The saturation field of a spin-(½, 1, ½) Heisenberg strip with three sites, one square and three pentagons per cell

Each cell n ∈ ℤ has spins aₙ, bₙ and cₙ of lengths ½, 1 and ½ (ħ = 1), and

H = H₀ − h Sᶻ_total, with H₀ = Σₙ [aₙ·bₙ + bₙ·aₙ₊₁ + aₙ·cₙ + cₙ·aₙ₊₂ + cₙ·cₙ₊₁].

Bracket h_sat, the least h at which the polarized state is a ground state.

Upper bounds are rounded up, after adding a tiny safety margin.

The polarized state has ⟨H₀⟩ = 2 × 1/2 + 3 × 1/4 = 1.75 per cell. A magnon (one spin lowered by a step) of momentum k costs an eigenvalue of h + T, where the Hermitian matrix T has

T_aa = −3, T_bb = −1, T_cc = −2 + cos k, T_ab = 0.5√2 (1 + e^(−ik)), T_ac = 0.5 (1 + e^(−2ik)), T_bc = 0.

With u = cos k, det(h + T) = h³ + uh² − 6h² − u²h − 5uh + 10h + 4u − 4. This is h(h − 1)(h − 4) at k = 0 and (h − 1)(h − 4)(h − 2) at k = π. Over all k, the largest root in h occurs at k = 0. Below it a magnon lowers the energy, so h_sat ≥ h₁ = 4, where det(h + T) = −4(u − 1)(u + 1).

For each spin let ν = s − Sᶻ and β = S⁺/√(2s). Then, summing the quadratic form over sites, H = const + β†(h + T)β + V, with

V = Σₙ [ν(aₙ)ν(bₙ) + ν(bₙ)ν(aₙ₊₁) + ν(aₙ)ν(cₙ) + ν(cₙ)ν(aₙ₊₂) + ν(cₙ)ν(cₙ₊₁) + (h − 1) ν(bₙ)(ν(bₙ) − 1)/2].

Every part is nonnegative at h₁, so h_sat = h₁ exactly.

For comparison, H is the sum of the translates of

K = a₂·b₂ + b₂·a₃ + a₂·c₂ + c₁·a₃ + c₁·c₂ − h[(1/2) (aᶻ₂ + aᶻ₃ + cᶻ₁ + cᶻ₂) + bᶻ₂],

whose polarized state lies below all its states with 1, 2, 3 and 4 magnons beyond h ≈ 4.00000, 3.808, 2.671 and 1.480 respectively (no larger number needs more than the highest of these), so h_sat ≤ 4.00001.

With coupling g on cₙ·cₙ₊₁, the cluster b₁…b₃ confirms each h₁ as h_sat to 0.00001:

g | h₁ | reached at
−1 | 4 | k = 0
0.25 | 4 | k = 0
0.5 | 4 | k = 0
1.5 | (7 + √5)/2 ≈ 4.6180 | k = π
2 | 4 + √2 ≈ 5.4142 | k = π
3 | 5 + √5 ≈ 7.2361 | k = π